Building the Kantorovich potential of four electrons on 11 sites of a honeycomb lattice

A finite lattice model has four electrons, at most one per site. Along two unit vectors at 60°, the sites are A (1,0), B (3,0), C (1,1), D (2,1), E (4,1), F (0,2), G (2,2), H (3,2), J (0,3), K (1,3), L (3,3):

  A   B
   C D   E
  F   G H
   J K   L

The Coulomb pair energy 60/r is rounded to w = 60, 35, 30, 23, 20, 17, 17, 14 at squared distances r² = 1, 3, 4, 7, 9, 12, 13, 19. The mean occupations are ρ = A 0.2, B 0.2, C 0.3, D 0.3, E 0.3, F 0.4, G 0.4, H 0.4, J 0.5, K 0.5, L 0.5. A plan is a mixture of configurations (lists of occupied sites) with these means, and V is the least mean repulsion of any plan. No quantum state with these occupations has less.

The pair energies are
   B  C  D  E  F  G  H  J  K  L
A 30 60 35 17 35 23 17 23 20 14
B    35 60 35 23 35 30 20 23 20
C       60 20 60 35 23 35 30 17
D          30 35 60 35 30 35 23
E             17 35 60 17 23 35
F                30 20 60 35 17
G                   60 35 60 35
H                      23 35 60
J                         60 20
K                            30

Given any potential u on the sites, call a configuration's repulsion minus its sum of u its net energy. If c is the lowest of the 330 net energies, averaging gives V ≥ c + Σ u_i ρ_i. Start from u = 0. The lowest configuration is AEJL, so V ≥ c = 17 + 23 + 14 + 17 + 35 + 20 = 126.

If every lowest configuration has at most k electrons in a set S, but ρ(S) > k, raising u on S by δ gains δ(ρ(S) − k), until a fuller configuration ties. Each step scans many sets for an S with a large gain. It lists the configurations that are lowest, then one that ties with them soonest and its present net energy.
1. S = CDFGHJK has ρ = 2.8 but gets 1 from AEJL. ABHJ has 2 there, at 143, so δ = 17. Now u = (0, 0, 17, 17, 0, 17, 17, 17, 17, 17, 0), c = 109, V ≥ 156.6.
2. S = DEGHKL has ρ = 2.4 but gets at most 2 from ABHJ, AEJL. CEKL has 3 there, at 155 − 17 − 17 = 121, so δ = 12. Now u = (0, 0, 17, 29, 12, 17, 29, 29, 17, 29, 12), c = 85, V ≥ 161.4.
3. S = BG has ρ = 0.6 but gets none from AEJL, CEKL, DEJL. BFKL has 1 there, at 148 − 17 − 29 − 12 = 90, so δ = 5. Now u = (0, 5, 17, 29, 12, 17, 34, 29, 17, 29, 12), c = 85, V ≥ 164.4.
4. S = BCDG has ρ = 1.2 but gets at most 1 from AEJL, BFKL, CEKL, DEJL. BCKL has 2 there, at 155 − 5 − 17 − 29 − 12 = 92, so δ = 7. Now u = (0, 12, 24, 36, 12, 17, 41, 29, 17, 29, 12), c = 78, V ≥ 165.8.
5. S = CDGH has ρ = 1.4 but gets at most 1 from BCKL, BFGL, BFKL, CEKL, DEJL. ADHJ has 2 there, at 163 − 36 − 29 − 17 = 81, so δ = 3. Now u = (0, 12, 27, 39, 12, 17, 44, 32, 17, 29, 12), c = 75, V ≥ 167.
6. S = GJK has ρ = 1.4 but gets 1 from ADHJ, BCKL, BFGL, CEKL, DEJL. AEGJ has 2 there, at 150 − 12 − 44 − 17 = 77, so δ = 2. Now u = (0, 12, 27, 39, 12, 17, 46, 32, 19, 31, 12), c = 73, V ≥ 167.8.
7. S = FJK has ρ = 1.4 but gets 1 from ADHJ, AEGJ, AGJL, BCKL, BFGL, CEGJ, CEKL, CGJL, DEJL. BFHK has 2 there, at 166 − 12 − 17 − 32 − 31 = 74, so δ = 1. Now u = (0, 12, 27, 39, 12, 18, 46, 32, 20, 32, 12), c = 72, V ≥ 168.2.
8. S = DGK has ρ = 1.2 but gets 1 from ADHJ, AEGJ, AGJL, BCKL, BFGL, BFHK, CEGJ, CEKL, CGJL, DEJL. ADHK has 2 there, at 177 − 39 − 32 − 32 = 74, so δ = 2. Now u = (0, 12, 27, 41, 12, 18, 48, 32, 20, 34, 12), c = 70, V ≥ 168.6.

The lowest configurations can now be mixed into ρ, and such a plan attains the bound:
probability | configuration | repulsion | sum of u
0.2 | AGJL | 23 + 23 + 14 + 35 + 35 + 20 = 150 | 80
0.2 | BFHK | 23 + 30 + 23 + 20 + 35 + 35 = 166 | 96
0.2 | DFHK | 35 + 35 + 35 + 20 + 35 + 35 = 195 | 125
0.1 | CEGJ | 20 + 35 + 35 + 35 + 17 + 35 = 177 | 107
0.1 | CEKL | 20 + 30 + 17 + 23 + 35 + 30 = 155 | 85
0.1 | CGJL | 35 + 35 + 17 + 35 + 35 + 20 = 177 | 107
0.1 | DEJL | 30 + 30 + 23 + 17 + 35 + 20 = 155 | 85
Hence V = 0.2·150 + 0.2·166 + 0.2·195 + 0.1·177 + 0.1·155 + 0.1·177 + 0.1·155 = 168.6, which is 79.11 below the mean field, Σ_{i<j} w_ij ρ_i ρ_j = 247.71. Relative to that 79.11, the gap was 54% initially, 9.1% after step 2, 3.5% after step 4, 1.0% after step 6 and 0.51% after step 7.

A state with this density exceeds V by its mean net energy above c. The next configurations are BCHK (1 above), ADJL (2 above), BFKL (2 above), ADEK (3 above), BGJL (3 above) and CEJL (3 above). So any state with this density, quantum or classical, whose repulsion is at most 168.7 has at least 90% of its probability on the 15 lowest ones.